Temple's inequality by Wick ordering in two dimensions

(a) A particle in two dimensions has H = −∇² + V with V = x²y²/2 + y⁴/5 + 4x² + y² (ħ²/2m = 1). E₀ is its lowest energy. Enclose E₀ from the mean and variance of H in a Gaussian.
(b) As in (a), with V = x²y²/2 + y⁴/2 + 4x² + y².
(c) As in (a), with V = x²y²/2 + 2y⁴ + 4x² + y².

Bounds are rounded outwards (lower ones down, upper ones up), and energy variances are rounded up. Gaps and percentages come from the rounded numbers as printed.

(a) The ground state is unchanged by every reversal of coordinates that keeps V; let E₁ be the next such level. With V₀ = 4x² + 9y²/4,
  V − V₀ = (1/5)(y² − 25/8)² + x²y²/2 − 125/64
V₀'s first such excited state is the one that grows as y² times its Gaussian, at 2 + 3/2 + 3 + 3 = 19/2, so E₁ ≥ 19/2 − 125/64 > 15/2 = ρ. If E₁ ≥ ρ, then (H − E₀)(H − ρ) ≥ 0, so a state of mean energy η < ρ and variance σ² gives Temple's bounds η − σ²/(ρ − η) ≤ E₀ ≤ η.

If a Gaussian φ² gives x the variance α, the Wick powers :x²: = x² − α, :x³: = x³ − 3αx and :x⁴: = x⁴ − 6αx² + 3α² are orthogonal, with ⟨(:xⁿ:)²⟩ = n!αⁿ. Mixed powers are their products. In them, the constant term of Hφ/φ is η and the rest gives σ².

Take φ = e^(−x² − 3y²/4), with variances (1/4, 1/3). Then
  Hφ/φ = x²y²/2 + y⁴/5 − 5y²/4 + 7/2
    = (1/2):x²y²: + (1/5):y⁴: + (1/6):x²: − (29/40):y²: + 383/120
  σ² = (1/2)²(1/36) + (1/5)²(8/27) + (1/6)²(1/8) + (29/40)²(2/9) ≤ 0.14
with 83% of that from :y²:. So η = 383/120 and E₀ ≥ 383/120 − 0.14/(15/2 − 383/120) = 39199/12408 > 3.1591.

Take φ = e^(−25x²/24 − 5y²/8), with variances (6/25, 2/5). Then
  Hφ/φ = x²y²/2 + y⁴/5 − 49x²/144 − 9y²/16 + 10/3
    = (1/2):x²y²: + (1/5):y⁴: − (101/720):x²: + (3/80):y²: + 1189/375
  σ² = (1/2)²(576/15625) + (1/5)²(384/625) + (101/720)²(72/625) + (3/80)²(8/25) ≤ 0.0366
with 67% of that from :y⁴:. So η = 1189/375 and E₀ ≥ 1189/375 − 0.0366/(15/2 − 1189/375) > 3.1622.

So 3.1622 ≤ E₀ ≤ 3.1707, a gap of 0.27% of the zero-point energy. Numerically (uncertified) E₀ ≈ 3.16769. On the same scale the lower bounds 3.1591 and 3.1622 miss it by 0.27% and 0.17%, and the upper bounds 3.1917 and 3.1707 by 0.76% and 0.095%.

(b) With V₀ = 4x² + 9y²/4,
  V − V₀ = (1/2)(y² − 5/4)² + x²y²/2 − 25/32
V₀'s first such excited state is the one that grows as y² times its Gaussian, at 2 + 3/2 + 3 + 3 = 19/2, so E₁ ≥ 19/2 − 25/32 > 87/10 = ρ.

Take φ = e^(−x² − 3y²/4), with variances (1/4, 1/3). Then
  Hφ/φ = x²y²/2 + y⁴/2 − 5y²/4 + 7/2
    = (1/2):x²y²: + (1/2):y⁴: + (1/6):x²: − (1/8):y²: + 79/24
  σ² = (1/2)²(1/36) + (1/2)²(8/27) + (1/6)²(1/8) + (1/8)²(2/9) ≤ 0.088
with 84% of that from :y⁴:. So η = 79/24 and E₀ ≥ 79/24 − 0.088/(87/10 − 79/24) > 3.2753.

So 3.2753 ≤ E₀ ≤ 3.2917, a gap of 0.50% of the zero-point energy. Numerically (uncertified) E₀ ≈ 3.28475. On the same scale the lower bound misses it by 0.29%, and the upper by 0.21%.

(c) With V₀ = 4x² + 4y²,
  V − V₀ = 2(y² − 3/4)² + x²y²/2 − 9/8
V₀'s first such excited state is the one that grows as x² times its Gaussian, at 2 + 2 + 4 + 4 = 12, so E₁ ≥ 12 − 9/8 = 87/8 = ρ.

Take φ = e^(−x² − y²), with variances (1/4, 1/4). Then
  Hφ/φ = x²y²/2 + 2y⁴ − 3y² + 4
    = (1/2):x²y²: + 2:y⁴: + (1/8):x²: + (1/8):y²: + 117/32
  σ² = (1/2)²(1/64) + 2²(3/32) + (1/8)²(1/8) + (1/8)²(1/8) ≤ 0.383
with 98% of that from :y⁴:. So η = 117/32 and E₀ ≥ 117/32 − 0.383/(87/8 − 117/32) > 3.603.

So 3.603 ≤ E₀ ≤ 3.657, a gap of 1.5% of the zero-point energy. Numerically (uncertified) E₀ ≈ 3.6390. On the same scale the lower bound misses it by 0.99%, and the upper by 0.49%.